Raising a lower bound a few operators at a time: 6 electrons in 5 orbitals of formamidine with its N1–C bond stretched to 2.75 Å

Formamidine (CH₄N₂, SMILES NC=N, with its heavy atoms numbered from the left), with its N1–C bond stretched from 1.36 to 2.75 Å. Bond lengths in Å: C–N3 1.26; C–H6 1.08. We keep 6 electrons in 5 localized RHF/6-31G* orbitals, and freeze the other 18. Filled in the mean field: 1 = σ(C–H6), 2 = sp(N1), 3 = π(C–N3). Empty: 4 = π*(C–N3), 5 = σ*(C–H6).

Let a_p and b_p remove an up and a down electron from orbital p, and E_pq = a_p†a_q + b_p†b_q. Then H = Σ h_pq E_pq + ½ Σ (pq|rs) (E_pq E_rs − δ_qr E_ps) is defined by these rounded integrals, with h_pq = h_qp and (pq|rs) = (qp|rs) = (rs|pq). Any others are set to zero. That can drop small repulsion integrals, apart from their mean field, which we add to h. With that and the rounding, this H is only a model of the active space. Energies are in millihartree.
h11 = −2585, h22 = −1734, h33 = −2069, h44 = −1866, h55 = −1620, h12 = −7, h13 = −3, h14 = −6, h15 = −186, h23 = −7, h24 = −9, h25 = 10, h34 = −184, h45 = −5
(11|11) = 702, (11|22) = 178, (11|33) = 368, (11|44) = 440, (11|55) = 636, (22|22) = 683, (22|33) = 160, (22|44) = 173, (22|55) = 176, (33|33) = 522, (33|44) = 505, (33|55) = 348, (44|44) = 536, (44|55) = 407, (55|55) = 639
(13|13) = 18, (14|14) = 40, (15|15) = 149, (34|34) = 151, (35|35) = 9, (45|45) = 22
(11|15) = 37, (11|23) = 2, (11|24) = 7, (11|25) = −4, (11|34) = 111, (22|13) = 2, (22|14) = 3, (22|15) = 14, (22|24) = −21, (22|25) = 2, (22|34) = 22, (33|15) = 66, (33|23) = −3, (33|24) = 10, (33|25) = −2, (33|34) = −54, (44|15) = 93, (44|24) = 10, (44|25) = −3, (55|15) = −18, (55|23) = 2, (55|24) = 6, (55|25) = −4, (55|34) = 94
(13|14) = 26, (13|35) = 11, (13|45) = 17, (14|35) = 17, (14|45) = 27, (15|24) = 2, (15|34) = 38, (23|34) = 4, (35|45) = 14

E₀ is the lowest energy of this finite-basis H for 6 electrons with total spin 0. ⟨H⟩ is linear in the moments γ_pq = ⟨E_pq⟩ and Γ(pq|rs) = ⟨E_pq E_rs⟩ − δ_qr γ_ps, the spin-free one- and two-electron reduced density matrices (RDMs). As H is real, we can take the state to be real, with γ_pq = γ_qp and Γ(pq|rs) = Γ(rs|pq) = Γ(qp|sr). Minimizing ⟨H⟩ over all values of the moments that meet a chosen set of necessary conditions is a semidefinite program, and gives a lower bound (the variational 2-RDM method, or bootstrap).

Our operators are the excitations E_pq, the triplet excitations M_pq = √6 b_p†a_q, the singlet pairs S_pq = b_q a_p + b_p a_q, the triplet pairs T_pq = √6 a_q a_p, the hole pairs S† and T†, and c_p = √2 a_p and c†. The square roots only clear fractions. Averaging a state over all directions of its spin leaves γ and Γ unchanged, so we always do so, for trial states too. Then γ and Γ determine the averages of our operators' products. Normal ordering gives
⟨E_pq†E_rs⟩ = δ_pr γ_qs + Γ(qp|rs)
⟨M_pq†M_rs⟩ = 3δ_pr γ_qs − Γ(qp|rs) − 2Γ(qs|rp)
⟨S_pq†S_rs⟩ = Γ(pr|qs) + Γ(ps|qr)
For holes, add 2δ_pq w_rs + 2δ_rs w_pq − δ_ps w_rq − δ_rq w_ps to each Γ(pq|rs), where w = δ − γ.

The N-representability conditions that we impose are:
- Sum rules, two for the number of electrons and one for the total spin: Σ γ_pp = 6, Σ_r Γ(pq|rr) = 5γ_pq and Σ_r Γ(pr|rq) = −γ_pq.
- Box bounds: 0 ≤ γ_pp ≤ 2, 0 ≤ Γ(pp|qq) ≤ 4, and any other γ is within ±1 and Γ within ±2.
- ⟨A†A⟩ ≥ 0 for each single operator A above.
- The square O†O has ⟨O†O⟩ ≥ 0 for every real combination O of the operators in a chosen basis, so that their moment matrix ⟨A†B⟩ is positive semidefinite. It has a block for each type of operator, and the constant 1 counts as type E. Complete blocks give the P (S, T), Q (S†, T†) and G (E, M) conditions.

This H is small enough to diagonalize, so we do that first. To make a trial state, we take the main kets of the exact lowest state, and optimize and round their amplitudes. This trial state, which we don't normalize, gives an upper bound. In its kets, pq creates the singlet pair a_p†b_q† + a_q†b_p†, and pp creates a_p†b_p†.
ψ = 200|11 22 33⟩ − 41|11 22 44⟩ − 16|22 33 55⟩ + 5|13 22 45⟩ + 4|11 22 34⟩ − 4|22 33 44⟩ + 4|22 44 55⟩
Its energy is U ≈ −8127.407, and its correlation energy, counted from its first ket, is 46. The orbitals hold 1.98, 2.00, 1.92, 0.08 and 0.02 electrons. By the gap we mean U minus the lower bound, and by a gain or loss a rise or fall of the lower bound. We also solve with complete blocks beforehand, and use that bound and E₀ to judge our progress and decide when to stop.

We start with the operators that come nearest to annihilating ψ, those whose ⟨A†A⟩ in ψ is under 0.1 times its average over all states with this number and spin:
Block E: E12, E13, E14, E15, E21, E23, E24, E25, E35, E44, E45, E55
Block M: all but M31, M32, M34, M41, M42, M43, M51, M52, M53 and M54
Block S: S15, S25, S34, S35, S45, S55
Block S†: all but S33†, S35†, S44†, S45† and S55†
Block T: T15, T25, T34, T35, T45
Block T†: all but T35† and T45†
Block c: c4, c5
Block c†: c1†, c2†
The bound is then −9543.

At each step we look for single operators or small groups that would rule out the current minimizer, and shortlist them, mainly by cheap estimates that use ψ. We try each candidate by solving again, and keep the one that raises the bound most per operator. Those that we show or work through are picked afterwards: the winner, and a sample that favours large gains and violations. Choices are made before rounding, and ties or very near ties are broken arbitrarily. Gains, losses and computed bounds follow from the rounded gaps, so a very small gain or loss shows as zero. Moments, matrix entries, weights and other diagnostics are each rounded from unrounded values, so they can disagree in the last digits, or show as zero when small. Numbers are computed in floating point unless they are called proved. Proved bounds are rounded outwards, and the windows between them come from the printed numbers, as do percentages. By the minimizer we mean the optimal moments, taken near their analytic centre if they aren't unique.

The dual solution is a certificate: it writes ⟨H⟩ as the bound plus nonnegative terms, such as weighted squares. A term's slack is its value in ψ, so the slacks add up to the gap and show where the bound, or ψ, falls short. In a tight certificate, an operator's square can therefore have a large weight only if the operator nearly annihilates ψ. A certificate's split into squares isn't unique, so squares that we quote in different places can come from different splits.

Step 1. The gap is 1416. We try 36 candidates, and show 14.
Slack in each block or other part of the certificate, leaving out any that rounds to zero: box bounds 1377, single operators 26, E 4, M 5, S 1, S† 2, T† 1.
Terms with most slack, taking at most one from each block: 149(2 + Γ(15|15)) has 274; 151(2 + Γ(34|34)) has 243; 108(2 + Γ(34|44)) has 215.
(a) The minimizer has Γ(34|44) = −2 (−0.01 in ψ; coefficient 0 in ⟨H⟩), Γ(34|34) = −2 (−0.39 in ψ; coefficient 151 in ⟨H⟩, counting every term with this moment), γ33 = 2, γ34 = −1, γ44 = 0, Γ(34|43) = 0 and Γ(44|44) = 0. For O = E44 + 0.9 E34 + 0.8 E43,
⟨O†O⟩ = [γ44 + Γ(44|44)] + 0.81[γ44 + Γ(34|43)] + 0.64[γ33 + Γ(34|43)] + 1.8Γ(34|44) + 1.6[γ34 + Γ(34|44)] + 1.44Γ(34|34) = 0.00 + 0.00 + 1.28 − 3.60 − 4.80 − 2.88 = −10.00, against 0.9 in ψ.
Adding E34 and E43 would constrain Γ(34|34), Γ(34|44), Γ(15|43), Γ(15|34) and Γ(23|43), whose box-bound terms have slack 243 + 215 + 153 + 148 + 16 = 775. They gain 770, and separately they gain 384 and 253.
(b) The minimizer has Γ(15|15) = −2 (−0.16 in ψ; coefficient 149 in ⟨H⟩), Γ(11|11) = 2 and Γ(55|55) = 0. For O = S55 + 0.6 S11,
⟨O†O⟩ = 2Γ(55|55) + 0.72Γ(11|11) + 2.4Γ(15|15) = 0.00 + 1.44 − 4.80 = −3.36, against 1.1 in ψ.
Adding S11 would constrain Γ(15|15), whose box-bound term has slack 274. It gains 281.
(c) The minimizer has Γ(13|45) = −2 (−0.03 in ψ; coefficient 34 in ⟨H⟩), Γ(15|43) = −2 (0.01 in ψ; coefficient 76 in ⟨H⟩), γ55 = 0, Γ(11|55) = 0, Γ(15|51) = 0 and Γ(33|44) = 0. For O = M15 − M34,
⟨O†O⟩ = [3γ55 − 2Γ(11|55) − Γ(15|51)] + [3γ44 − 2Γ(33|44) − Γ(34|43)] + 2[2Γ(13|45) + Γ(15|43)] = 0.00 + 0.00 − 12.00 = −12.00, against 0.2 in ψ.
Adding M34 would constrain Γ(34|44), Γ(15|43), Γ(13|45) and Γ(23|43), whose box-bound terms have slack 215 + 153 + 67 + 16 = 451. It gains 334.
Gains from other candidates: E34 → 384; E51 → 280; M31 → 248; M54 → 256; S44 → 260; S33† → 268; S33†, S44† and S55† → 933; S35† → 136; S55† → 282; T12 → 0; c3 → 4.
We keep E34 and E43. To see why E34 and E43 go together, note that E34|11 22 44⟩ = E43|11 22 33⟩. These kets have amplitudes −41 and 200 in ψ, so they cancel in E34 + 0.2 E43. Its square averages to 0.0029 in ψ, against 0.083 for E34 alone. The new certificate has E43 in the square of E34 + 0.5 E15 + 0.48 E43 + 0.17 E55 + …, with weight 158, and its cross terms with E43 supply all of the coefficient 151 of Γ(34|34) in ⟨H⟩.

Step 2. The gap is 646. We try 41 candidates, and show 11.
Terms with most slack: 149(2 + Γ(15|15)) has 274; 40(2 + Γ(14|14)) has 78.
(a) The minimizer has Γ(15|15) = −2 (−0.16 in ψ; coefficient 149 in ⟨H⟩), γ11 = 1.99, γ55 = 0.01, Γ(11|11) = 1.98 and Γ(55|55) = 0.01. For O = S11† + 0.6 S55†,
⟨O†O⟩ = [4 − 4γ11 + 2Γ(11|11)] + 0.36[4 − 4γ55 + 2Γ(55|55)] + 2.4Γ(15|15) = 0.00 + 1.43 − 4.80 = −3.37, against 1.1 in ψ.
Adding S55† would constrain Γ(15|15), whose box-bound term has slack 274. It gains 267.
(b) The minimizer has Γ(13|13) = −2 (0.01 in ψ; coefficient 18 in ⟨H⟩), γ33 = 1.80, Γ(11|33) = 3.58 and Γ(13|31) = −1.79. For O = M13 − M31,
⟨O†O⟩ = [3γ33 − 2Γ(11|33) − Γ(13|31)] + [3γ11 − 2Γ(11|33) − Γ(13|31)] + 6Γ(13|13) = 0.03 + 0.60 − 12.00 = −11.37, against 0.3 in ψ.
Adding M31 would constrain Γ(13|45) and Γ(13|13), whose box-bound terms have slack 67 + 36 = 103. It gains 100.
(c) The minimizer has Γ(15|24) = −2 (0.00 in ψ; coefficient 4 in ⟨H⟩), γ44 = 0.20, Γ(15|51) = 0.00 and Γ(24|42) = −0.20. For O = E24 + 0.6 E51,
⟨O†O⟩ = [γ44 + Γ(24|42)] + 0.36[γ11 + Γ(15|51)] + 1.2Γ(15|24) = 0.00 + 0.72 − 2.40 = −1.68, against 0.71 in ψ.
Adding E51 would constrain Γ(15|15) and Γ(15|24), whose box-bound terms have slack 274 + 8 = 282. It gains 277.
Gains from other candidates: E33 → 19; M53 → 78; M54 → 103; S11 → 264; S12 → 0; S13 → 68; S44 → 62; S33† → 55.
We keep E51, which moves an electron from σ(C–H6) to σ*(C–H6).

Step 3. The gap is 369. We try 43 candidates, and show 9.
Slack by part: box bounds 310, single operators 5, E 46, M 4, S 1, S† 2, T† 1.
Terms with most slack: 40(2 + Γ(14|14)) has 78; 34(2 + Γ(13|45)) has 67; 34(2 + Γ(14|35)) has 66.
(a) The minimizer has Γ(14|14) = −2 (−0.04 in ψ; coefficient 40 in ⟨H⟩), γ11 = 1.94, γ44 = 0.22 and Γ(14|41) = −0.21. For O = E14 + 0.7 E41,
⟨O†O⟩ = [γ44 + Γ(14|41)] + 0.49[γ11 + Γ(14|41)] + 1.4Γ(14|14) = 0.01 + 0.85 − 2.80 = −1.94, against 0.88 in ψ.
Adding E41 would constrain Γ(14|14) and Γ(14|35), whose box-bound terms have slack 78 + 66 = 144. It gains 140.
(b) The minimizer has Γ(13|45) = −2 (−0.03 in ψ; coefficient 34 in ⟨H⟩), Γ(11|44) = 0.40, Γ(15|43) = 0.05, Γ(33|55) = 0.09 and Γ(35|53) = −0.03. For O = S14 + S35,
⟨O†O⟩ = [Γ(11|44) + Γ(14|41)] + [Γ(33|55) + Γ(35|53)] + 2[Γ(13|45) + Γ(15|43)] = 0.19 + 0.06 − 3.90 = −3.65, against 0.07 in ψ.
Adding S14 would constrain Γ(13|45), whose box-bound term has slack 67. It gains 66.
(c) The minimizer has Γ(14|35) = −2 (−0.05 in ψ; coefficient 34 in ⟨H⟩). For A = S13† and B = S45†,
⟨A†A⟩ = 2 − γ11 − γ33 + Γ(11|33) + Γ(13|31) = 0.05
⟨A†B⟩ = Γ(14|35) + Γ(15|34) = −2.09, ⟨B†B⟩ = 2 − γ44 − γ55 + Γ(44|55) + Γ(45|54) = 1.75
So O = A + 0.7B has ⟨O†O⟩ = −2.0, against 0.80 in ψ.
Adding S45† would constrain Γ(14|35), whose box-bound term has slack 66. It gains 59.
Gains from other candidates: E31 → 102; E54 → 110; M31 → 94; S11, S33 and S44 → 205; S35† → 63; T13 → 38.
We keep E41, which moves an electron from σ(C–H6) to π*(C–N3). The new certificate has E41 in the square of E14 + 0.85 E35 + 0.66 E45 + 0.23 E41 + …, with weight 88, and its cross terms with E41 supply all of the coefficient 40 of Γ(14|14) in ⟨H⟩.

In tables, O combines the new operators, and perhaps some already in the basis, so that its square has a negative average at the minimizer.

Step 4. The gap is 229.4. We try 40 candidates, and show 7.
Terms with most slack: 34(2 + Γ(13|45)) has 67; 22(2 + Γ(45|45)) has 44.
The minimizer has Γ(15|15) = −0.43 (−0.16 in ψ; coefficient 149 in ⟨H⟩), Γ(11|11) = 1.89 and Γ(55|55) = 0.01. For O = S55 + 0.2 S11,
⟨O†O⟩ = 2Γ(55|55) + 0.08Γ(11|11) + 0.8Γ(15|15) = 0.020 + 0.151 − 0.344 = −0.173, against 0.057 in ψ.
Adding S11 gains 10.9.
Other candidates:
add | O | ⟨O†O⟩ | in ψ | gain
E31 | E31 + E45 | −3.8 | 0.05 | 112.5
E54 | E45 + E54 | −3.8 | 0.11 | 109.8
M31 | M13 − M31 | −11 | 0.3 | 89.7
M43 | M33 + 0.6 M43 | −2.0 | 1.9 | 7.5
M54 | M45 − M54 | −11 | 0.3 | 98.7
S14 | S14 + S35 | −3.6 | 0.07 | 62.3
We keep E31, which moves an electron from σ(C–H6) to π(C–N3). The new certificate has E31 in the square of E31 + 0.87 E14 + 0.47 E45 + 0.32 E41 + …, with weight 36, and its cross terms with E31 supply all of the coefficient 34 of Γ(13|45) in ⟨H⟩.

Step 5. The gap is 116.9. We try 38 candidates, and show 9.
Slack by part: box bounds 62, single operators 9, E 39, M 3, S 1, S† 2, T† 1.
(a) The minimizer has Γ(45|45) = −2 (0.00 in ψ; coefficient 22 in ⟨H⟩), γ44 = 0.15, γ55 = 0.06 and Γ(45|54) = −0.04. For O = E45 + E54,
⟨O†O⟩ = [γ55 + Γ(45|54)] + [γ44 + Γ(45|54)] + 2Γ(45|45) = 0.02 + 0.11 − 4.00 = −3.87, against 0.11 in ψ.
Adding E54 would constrain Γ(45|45), whose box-bound term has slack 44. It gains 46.9.
(b) The minimizer has Γ(15|15) = −0.42 (−0.16 in ψ; coefficient 149 in ⟨H⟩), Γ(11|11) = 1.89 (1.98 in ψ), γ11 = 1.941 and Γ(55|55) = 0.00. For O = S11† + 0.2 S55†,
⟨O†O⟩ = [4 − 4γ11 + 2Γ(11|11)] + 0.04[4 − 4γ55 + 2Γ(55|55)] + 0.8Γ(15|15) = 0.016 + 0.150 − 0.336 = −0.170, against 0.058 in ψ.
Adding S55† gains 10.3.
(c) The minimizer has Γ(35|35) = −2 (0.00 in ψ; coefficient 9 in ⟨H⟩) and Γ(33|33) = 1.71. For O = S55 + 0.7 S33,
⟨O†O⟩ = 2Γ(55|55) + 0.98Γ(33|33) + 2.8Γ(35|35) = 0.00 + 1.68 − 5.60 = −3.92, against 1.9 in ψ.
Adding S33 would constrain Γ(35|35), whose box-bound term has slack 18. It gains 17.5.
Gains from other candidates: E11 → 4.9; E33 → 5.4; E53 → 19.8; M54 → 45.3; S44 → 48.5; S33†, S44† and S55† → 78.4.
We keep S44, which takes a singlet pair from π*(C–N3). Since S44 takes an electron from the nearly empty π*(C–N3), it nearly annihilates ψ, and its square averages to only 0.16 there. The new certificate has S44 in the square of S44 + 0.46 S34 − 0.28 S15 + 0.14 S55 + …, with weight 38, and its cross terms with S44 supply all of the coefficient 22 of Γ(45|45) in ⟨H⟩.

Step 6. The gap is 68.4. We try 37 candidates, and show 7.
Slack by part: box bounds 18, single operators 6, E 32, M 3, S 7, S† 1, T† 1.
Terms with most slack: 9.0(2 + Γ(35|35)) has 18; the square of E15 + 0.32 E34 + 0.24 E51 − 0.19 E55 + … with weight 295 has 17.
(a) The minimizer has Γ(35|35) = −2 (0.00 in ψ; coefficient 9 in ⟨H⟩), γ33 = 1.88, γ55 = 0.07 and Γ(35|53) = 0.01. For O = E35 + 0.6 E53,
⟨O†O⟩ = [γ55 + Γ(35|53)] + 0.36[γ33 + Γ(35|53)] + 1.2Γ(35|35) = 0.08 + 0.68 − 2.40 = −1.64, against 0.69 in ψ.
Adding E53 gains 19.7.
(b) The minimizer has Γ(33|55) = 0.08. For O = M35 − 0.6 M53,
⟨O†O⟩ = [3γ55 − 2Γ(33|55) − Γ(35|53)] + 0.36[3γ33 − 2Γ(33|55) − Γ(35|53)] + 3.6Γ(35|35) = 0.04 + 1.97 − 7.20 = −5.19, against 2.1 in ψ.
Adding M53 gains 19.4.
(c) The minimizer has Γ(33|33) = 1.75 and Γ(55|55) = 0.00. For O = S55 + 0.7 S33,
⟨O†O⟩ = 2Γ(55|55) + 0.98Γ(33|33) + 2.8Γ(35|35) = 0.00 + 1.72 − 5.60 = −3.88, against 1.9 in ψ.
Adding S33 gains 33.4.
Gains from other candidates: M41 → 2.9; S11 → 17.0; S33† and S55† → 31.9; S55† → 10.4.
We keep S33, which takes a singlet pair from π(C–N3). Note that S44|11 22 44⟩ = S33|11 22 33⟩. These kets have amplitudes −41 and 200 in ψ, so they cancel in S44 + 0.2 S33. Its square averages to 0.0017 in ψ, against 0.16 for S44 alone. The new certificate has S33 in the square of S44 + 0.21 S33 + 0.13 S55 + 0.13 S34 + …, with weight 84, and its cross terms with S33 supply 70 of the coefficient 151 of Γ(34|34) in ⟨H⟩.

If a square averages to −v at the minimizer, forcing it up to zero should raise the bound by about kv²/2, where k is its stiffness. A new operator often gains more than that, since it allows other squares too. One extra solve gives the stiffness of every square: 1/k = gᵀ(∇²Φ)⁻¹g, where g is the gradient of that average with respect to the independent moments, and Φ = −μ Σ log det is the interior-point solver's barrier, summed over the blocks and scalar inequalities, at the central path's point with μ = gap/200. These estimates can be a poor guide, so we leave them out at steps where box bounds account for much of the gap, and out of a step's table, or its set of worked examples, if that has an estimate far above the gap.

Step 7. The gap is 35.0. We try 39 candidates, and show 9.
Terms with most slack: the square of E15 + 0.25 E51 + 0.19 E34 − 0.17 E55 + … with weight 296 has 17.
(a) The minimizer has Γ(15|15) = −0.47 (−0.16 in ψ; coefficient 149 in ⟨H⟩), Γ(11|11) = 1.86 and Γ(55|55) = 0.00. For O = S55 + 0.2 S11,
⟨O†O⟩ = 2Γ(55|55) + 0.08Γ(11|11) + 0.8Γ(15|15) = 0.00 + 0.15 − 0.38 = −0.23, against 0.057 in ψ.
Adding S11 would give the enlarged matrix the lowest eigenvalue −0.28, whose eigenvector's square has stiffness 220, which suggests a gain of 8.6. It gains 16.1.
(b) The minimizer has γ11 = 1.93, γ55 = 0.07, Γ(11|55) = 0.05 and Γ(15|51) = 0.05. For O = M15 − 0.2 M51,
⟨O†O⟩ = [3γ55 − 2Γ(11|55) − Γ(15|51)] + 0.04[3γ11 − 2Γ(11|55) − Γ(15|51)] + 1.2Γ(15|15) = 0.06 + 0.23 − 0.56 = −0.27, against 0.088 in ψ.
Adding M51 would give eigenvalue −0.27 and stiffness 200, so we expect 7.3. It gains 9.3.
(c) The minimizer has γ11 = 1.928. For O = S11† + 0.2 S55†,
⟨O†O⟩ = [4 − 4γ11 + 2Γ(11|11)] + 0.04[4 − 4γ55 + 2Γ(55|55)] + 0.8Γ(15|15) = 0.01 + 0.15 − 0.38 = −0.22, against 0.058 in ψ.
Adding S55† would give eigenvalue −0.22 and stiffness 410, so we expect 10. It gains 10.1.
Gains from other candidates: E11 and E33 → 13.2; E22 and E33 → 9.5; M34 → 1.3; M43 → 0.3; S33† and S44† → 15.6; T35† → 0.1.
We keep S11, which takes a singlet pair from σ(C–H6). Note that S55|22 33 55⟩ = S11|11 22 33⟩. These kets have amplitudes −16 and 200 in ψ, so they cancel in S55 + 0.08 S11. Its square averages to 0.00007 in ψ, against 0.026 for S55 alone. The new certificate has S11 in the square of S55 − 0.27 S15 + 0.24 S44 + 0.16 S11 + …, with weight 128, and its cross terms with S11 supply 81 of the coefficient 149 of Γ(15|15) in ⟨H⟩.

Step 8. The gap is 18.88. We try 37 candidates, and show 8.
Slack by part: E 8.6, M 5.0, S 4.1, S† 0.6, T† 0.6.
Terms with most slack: the square of E35 + 0.61 E14 + 0.58 E45 + 0.39 E13 + … with weight 93 has 3.9; the square of M13 − 0.55 M14 + 0.08 M45 + 0.05 M35 + … with weight 81 has 3.3; the square of S55 + 0.3 S44 − 0.28 S15 + 0.16 S11 + … with weight 123 has 2.8.
(a) The minimizer has Γ(33|34) = 0.233 (0.04 in ψ; coefficient −108 in ⟨H⟩), γ33 = 1.918, γ34 = 0.148, γ44 = 0.108, Γ(33|33) = 1.851, Γ(33|44) = 0.069 and Γ(34|43) = −0.01. For O = M33 + M34,
⟨O†O⟩ = [3γ33 − 3Γ(33|33)] + [3γ44 − 2Γ(33|44) − Γ(34|43)] + 2[3γ34 − 3Γ(33|34)] = 0.201 + 0.196 − 0.510 = −0.113, against 0.21 in ψ.
Adding M34 would give eigenvalue −0.15 and stiffness 30, so we expect 0.34. It gains 2.43.
(b) The minimizer has Γ(33|34) = 0.23 (0.04 in ψ; coefficient −108 in ⟨H⟩) and γ34 = 0.15 (0.03 in ψ; coefficient −368 in ⟨H⟩). For A = E34, B = E33, C = E11 and D = E43,
⟨A†A⟩ = γ44 + Γ(34|43) = 0.098
⟨A†B⟩ = γ34 + Γ(33|34) = 0.381, ⟨B†B⟩ = γ33 + Γ(33|33) = 3.77
⟨A†C⟩ = Γ(11|34) = 0.287, ⟨B†C⟩ = Γ(11|33) = 3.81, ⟨C†C⟩ = γ11 + Γ(11|11) = 3.88
⟨A†D⟩ = Γ(34|34) = −0.40, ⟨B†D⟩ = Γ(33|34) = 0.23, ⟨C†D⟩ = Γ(11|34) = 0.29, ⟨D†D⟩ = γ33 + Γ(34|43) = 1.91
So O = A − 0.6B + 0.5C + 0.2D has ⟨O†O⟩ = −0.11, against 0.072 in ψ.
Adding E11 and E33 would give eigenvalue −0.089 and stiffness 1500, so we expect 5.9. They gain 10.24, and separately they gain 2.17 and 2.78.
(c) The minimizer has Γ(14|35) = −0.25 (−0.05 in ψ; coefficient 34 in ⟨H⟩), Γ(45|54) = −0.041 (0.00 in ψ; coefficient 22 in ⟨H⟩), Γ(15|34) = −0.14 (−0.05 in ψ; coefficient 76 in ⟨H⟩), Γ(11|33) = 3.81, Γ(13|31) = −1.88 and Γ(44|55) = 0.059. For O = S45 + 0.2 S13,
⟨O†O⟩ = [Γ(44|55) + Γ(45|54)] + 0.04[Γ(11|33) + Γ(13|31)] + 0.4[Γ(14|35) + Γ(15|34)] = 0.018 + 0.077 − 0.156 = −0.061, against 0.043 in ψ.
Adding S13 would give eigenvalue −0.058 and stiffness 630, so we expect 1.1. It gains 1.67.
Gains from other candidates: E22 → 2.35; E33 → 2.78; M34, M43 and M51 → 6.74; M41 → 1.70; S33† → 4.30.
We keep E11 and E33. The sum E11 + E55 counts the electrons in σ(C–H6) and σ*(C–H6) together, and that number fluctuates much less than its parts: its variance is 0.0015 in ψ, against 0.029 for E11 alone. The new certificate has E11 in the square of E34 − 0.63 E33 + 0.6 E11 + 0.54 E55 + 0.2 E43 + …, with weight 126, and its cross terms with E11 supply 181 of the coefficient 222 of Γ(11|34) in ⟨H⟩.

Step 9. The gap is 8.64. We try 36 candidates, and show 9.
Slack by part: E 5.0, M 2.3, S 0.9, S† 0.2, T† 0.2.
The off-diagonal moments that lower the minimizer's energy most, relative to ψ, are Γ(15|15) = −0.20 (−0.16 in ψ; coefficient 149 in ⟨H⟩), Γ(14|35) = −0.18 (−0.05 in ψ; coefficient 34 in ⟨H⟩) and Γ(15|34) = −0.10 (−0.05 in ψ; coefficient 76 in ⟨H⟩).
add | lowest eigenvector of the enlarged matrix | eigenvalue −v | eigenvector's square in ψ | k | kv²/2 | gain
E53 | 0.8 E14 + 0.6 E35 + 0.1 E45 + 0.08 E53 + … | −0.0080 | 0.016 | 1700 | 0.05 | 0.85
M34, M43 | 0.7 M34 + 0.7 M15 − 0.2 M43 − 0.1 M24 + … | −0.093 | 0.037 | 230 | 1.0 | 1.54
M34, M43, M51 | 0.7 M15 + 0.7 M34 − 0.2 M43 − 0.1 M51 + … | −0.18 | 0.021 | 52 | 0.84 | 4.45
M34, M51 | 0.8 M15 − 0.3 M44 + 0.3 M33 + 0.3 M34 + … | −0.043 | 0.035 | 210 | 0.19 | 1.28
M43, M51 | M15 − 0.2 M24 − 0.1 M51 − 0.08 M43 + … | −0.043 | 0.023 | 940 | 0.87 | 3.25
S13 | S45 + 0.1 S13 − 0.09 S35 + 0.03 S25 + … | −0.022 | 0.018 | 1700 | 0.41 | 1.12
S23 | S44 + 0.2 S33 + 0.08 S15 − 0.06 S23 + … | −0.0060 | 0.011 | 800 | 0.01 | 0.07
S33†, S44† | 0.7 S33† + 0.6 S11† + 0.2 S34† + 0.2 S44† + … | −0.048 | 0.012 | 220 | 0.25 | 0.56
S33†, S44†, S55† | 0.8 S11† + 0.6 S33† + 0.2 S44† + 0.2 S34† + … | −0.070 | 0.0033 | 25 | 0.06 | 1.52
We keep M43 and M51. Note that M15|22 33 55⟩ = −M51|11 22 33⟩. These kets have amplitudes −16 and 200 in ψ, so they cancel in M15 − 0.08 M51. Its square averages to 0.0037 in ψ, against 0.042 for M15 alone. The new certificate has M51 in the square of M15 − 0.18 M55 − 0.09 M51 − 0.06 M11 + …, with weight 147, and its cross terms with M51 supply 78 of the coefficient 149 of Γ(15|15) in ⟨H⟩.

Step 10. The gap is 5.39. We try 33 candidates, and show 7.
Terms with most slack: the square of E14 + 0.91 E45 + 0.6 E35 + 0.46 E13 + … with weight 44 has 0.9; the square of S44 + 0.2 S33 + 0.2 S34 + 0.07 S55 + … with weight 112 has 0.9; the square of M15 + 0.93 M44 − 0.4 M55 − 0.22 M11 + … with weight 44 has 0.8.
(a) The minimizer has Γ(22|55) = 0.038 (0.031 in ψ). For A = E11, B = E22 and C = E55,
⟨A†A⟩ = γ11 + Γ(11|11) = 3.9568
⟨A†B⟩ = Γ(11|22) = 3.9565, ⟨B†B⟩ = γ22 + Γ(22|22) = 3.9881
⟨A†C⟩ = Γ(11|55) = 0.0001, ⟨B†C⟩ = Γ(22|55) = 0.0378, ⟨C†C⟩ = γ55 + Γ(55|55) = 0.0392
So O = A − B + 0.9C has ⟨O†O⟩ = −0.0042, against 0.0018 in ψ.
Adding E22 would give eigenvalue −0.0033 and stiffness 17000, so we expect 0.09. It gains 0.20.
(b) The minimizer has Γ(14|35) = −0.09 (−0.05 in ψ; coefficient 34 in ⟨H⟩) and Γ(13|45) = −0.018 (−0.027 in ψ; coefficient 34 in ⟨H⟩). For A = M15, B = M34, C = M43 and D = M51,
⟨A†A⟩ = 3γ55 − 2Γ(11|55) − Γ(15|51) = 0.059
⟨A†B⟩ = −2Γ(13|45) − Γ(15|43) = 0.010, ⟨B†B⟩ = 3γ44 − 2Γ(33|44) − Γ(34|43) = 0.246
⟨A†C⟩ = −2Γ(14|35) − Γ(15|34) = 0.28, ⟨B†C⟩ = −3Γ(34|34) = 1.17, ⟨C†C⟩ = 3γ33 − 2Γ(33|44) − Γ(34|43) = 5.73
⟨A†D⟩ = −3Γ(15|15) = 0.52, ⟨B†D⟩ = −2Γ(14|35) − Γ(15|34) = 0.28, ⟨C†D⟩ = −2Γ(13|45) − Γ(15|43) = 0.01, ⟨D†D⟩ = 3γ11 − 2Γ(11|55) − Γ(15|51) = 5.94
So O = A + B − 0.2C − 0.1D has ⟨O†O⟩ = −0.13, against 0.006 in ψ.
Adding M34 would give eigenvalue −0.070 and stiffness 180, so we expect 0.44. It gains 1.20.
Gains from other candidates: E53 → 0.51; M41 → 0.09; M54 → 0.24; S13 → 0.10; S33† and S44† → 0.65.
We keep M34, which moves an electron from π*(C–N3) to π(C–N3) and flips its spin. Note that M34|11 22 44⟩ = −M43|11 22 33⟩. These kets have amplitudes −41 and 200 in ψ, so they cancel in M34 − 0.2 M43. Its square averages to 0.0039 in ψ, against 0.25 for M34 alone. The new certificate has M34 in the square of M15 + 0.85 M55 + 0.63 M34 − 0.15 M43 + …, with weight 22.

Steps 11 and 12, showing only what we keep:
step | gap | add | O | ⟨O†O⟩ | in ψ | gain
11 | 4.19 | S33†, S44†, S55† | S11† + 0.9 S33† + 0.2 S44† + 0.1 S55† | −0.12 | 0.002 | 1.18
12 | 3.01 | S45† | S13† + 0.06 S45† | −0.0039 | 0.00074 | 0.31

With 17 operators added, the bound is −8130.106 and the gap is 2.699. We stop here, because little is left to gain in this way.

To judge what completing one block would gain, we can add up kv²/2 over the negative eigenvectors that it would have at the last minimizer:
block | lowest eigenvalue | Σ kv²/2 | gain
E | −0.0059 | 0.16 | 0.271
M | −0.00040 | <0.001 | 0.006
S | −0.00034 | <0.001 | 0.003
S† | −0.00015 | <0.001 | 0.011
T | −0.000069 | <0.001 | 0.002
T† | −0.00015 | <0.001 | 0.004
Completing every block, which gives all of P, Q and G, would leave a gap of 2.411. Adding the T1 and T2 conditions as well, ⟨O†O + OO†⟩ ≥ 0 for every cubic O, would leave 0.307.

Call an orbital full if it holds over 1.5 electrons in ψ, empty if under 0.5, and otherwise half-full. This is what the bound loses when a whole class of operators is taken out of the basis, leaving aside the constant and any linear operators:
block | takes electrons from | puts them into | operators | loss
E | full | full | 7 | 3.65
E | empty | full | 6 | 45.9
E | full | empty | 3 | 35.0
E | empty | empty | 3 | 3.51
M | full | full | 7 | 0.269
M | empty | full | 6 | 2.78
M | full | empty | 2 | 2.39
M | empty | empty | 3 | 0.141
S | full, full | – | 2 | 0.92
S | empty, full | – | 4 | 1.16
S | empty, empty | – | 3 | 30.3
S† | – | full, full | 6 | 1.66
S† | – | empty, full | 5 | 0.43
S† | – | empty, empty | 3 | 1.42
T | empty, full | – | 4 | 0.000
T | empty, empty | – | 1 | 0.000
T† | – | full, full | 3 | 0.008
T† | – | empty, full | 5 | 0.012

Every eigenstate is also stationary, with ⟨[H, E_pq]⟩ = 0, which is linear in the same moments.
This is what the most violated of these conditions would have gained at step 6, where the gap was 68.4 and our choice gained 33.4:
condition | value at the minimizer | gain
⟨[H, E14]⟩ = 0 | 2.2 | 0.0
⟨[H, E15]⟩ = 0 | −148 | 2.6
⟨[H, E24]⟩ = 0 | −0.73 | 0.0
⟨[H, E34]⟩ = 0 | −49 | 0.4
⟨[H, E45]⟩ = 0 | −1.9 | 0.0
Imposing them for all p and q gains 2.9 at that step, 0.003 with the final basis, and 0.000 with complete blocks.

The sum-of-squares certificate for the conditions that we chose, rounded to rational numbers and verified in exact arithmetic, proves E₀ ≥ −8130.107. These are some of its main squares:
weight | operator | slack
325 | E15 + 0.17 E44 − 0.17 E55 + 0.15 E34 + … | 0.30
156 | S11† + 0.19 S15† + 0.09 S55† + 0.09 S34† + … | 0.16
74 | E34 + 0.65 E55 − 0.63 E33 + 0.61 E11 + … | 0.19
62 | S44 + 0.21 S15 + 0.2 S33 + 0.16 S34 + … | 0.06
47 | M15 + 0.29 M34 − 0.16 M44 + 0.14 M21 + … | 0.05
26 | S33† + 0.77 S24† + 0.61 S15† + 0.2 S44† + … | 0.02

With the trial state, we have proved −8130.107 ≤ E₀ ≤ −8127.406, a window of 2.701, or 5.9% of ψ's correlation energy. Our earlier diagonalization gave E₀ ≈ −8127.713, so the lower bound is off by 2.394 and the upper by 0.307.